Casimir inequalities for the spin-(3/2, ½, ½, ½) Heisenberg chain of linked three-pointed stars

Each cell n ∈ ℤ has spins aₙ, bₙ, cₙ and dₙ of lengths 3/2, ½, ½ and ½ (ħ = 1), and

H = Σₙ [aₙ·bₙ + bₙ·cₙ + bₙ·dₙ + dₙ·aₙ₊₁].

Bound the ground-state energy per cell, e, in exact rationals by adding angular momenta.

Bounds and percentage ranges are rounded outwards (lower ends down, upper ends up). The gap and percentages come from the printed bounds.

Averaged over n, let x = ⟨aₙ·bₙ⟩, y = ⟨bₙ·cₙ⟩, z = ⟨bₙ·dₙ⟩ and u = ⟨dₙ·aₙ₊₁⟩, so that e = x + y + z + u. A block here is two groups of spins, with one coupling inside each and one between them. The pairs in a group of total length A add up to [A(A + 1) − Σs(s + 1)]/2, and groups of lengths A ≥ B have a scalar product in [−B(A + 1), AB]. A block's lowest level is a linear inequality on the means, and a linear program combines these.

Single bonds give x ≥ −5/4, y ≥ −3/4, z ≥ −3/4 and u ≥ −5/4, so e ≥ −5/4 − 3/4 − 3/4 − 5/4 = −4.

Blocks of three spins:
- b₁·(a₁ + c₁) ≥ −½×(2 + 1), so x + y ≥ −3/2 (the last optimum had −2).
- d₁·(b₁ + a₂) ≥ −½×(2 + 1), so z + u ≥ −3/2 (was −2).
Then e = (x + y) + (z + u) ≥ −3/2 − 3/2 = −3. An optimal point is x = −1, y = −1/2, z = −1/2, u = −1. Such blocks of four, five or six gain nothing in x, y, z and u alone.

All two-group blocks of up to six among seven consecutive spins (ordered a₁, b₁, c₁, d₁, a₂, …), with 24 unknowns, stay at −3.

From above, take products of blocks in which two groups at full length are coupled to their least total spin. The projection theorem gives the moments, and a bond between blocks has their product. Periods of 1 and 2 cells were searched.
- Single spins, repeated every two cells: point a₁, c₁, d₁, b₂ up and b₁, a₂, c₂, d₂ down. Then x = −3/4, y = −1/4, z = −1/4 and u = −3/4, so e ≤ −2.
- Pairs, repeated every two cells: couple a₂ with d₁ to total spin 1, pointing down, so that ⟨d₁·a₂⟩ = −5/4, ⟨aᶻ₂⟩ = −5/4 and ⟨dᶻ₁⟩ = 1/4; likewise a₃ with d₂, pointing up; point c₁, b₂ up and b₁, c₂ down. Then x = −5/8, y = −1/4, z = −1/8 and u = −5/4, so e ≤ −9/4 = −2.25.
- Up to five spins, repeated every two cells: couple a₂ + c₂ (spin 2) with d₁ + b₂ (spin 1) to total spin 1, pointing down, so that, for example, ⟨d₁·a₂⟩ = −9/8, ⟨d₁·c₂⟩ = −3/8, ⟨aᶻ₂⟩ = −9/8, ⟨cᶻ₂⟩ = −3/8 and ⟨dᶻ₁⟩ = 1/4; likewise a₃ + c₃ with d₂ + b₃, pointing up. Then x = −9/8, y = −3/8, z = −1/16 and u = −9/8, so e ≤ −43/16 = −2.6875.

Numerically, locally translation-invariant density matrices on 9 spins certify e ≥ −2.878 (2 s for the best cluster tried), and a matrix-product state of bond dimension 32 certifies e ≤ −2.863 (3 s). The gap between the rational bounds −3 and −43/16 is 0.3125, about 11% of |e| ≈ 2.863. By the numerical bounds, the rational lower bound's own error is 39 to 44% of that gap.

The matrix-product state has x = −1.075, y = −0.373, z = −0.209 and u = −1.207 (uncertified). Its excess over −3 is the sum of each inequality's slack times its multiplier:

inequality | slack | multiplier | product
x + y ≥ −3/2 | 0.052 | 1 | 0.052
z + u ≥ −3/2 | 0.084 | 1 | 0.084

These products, from the rounded means, add up to 0.136.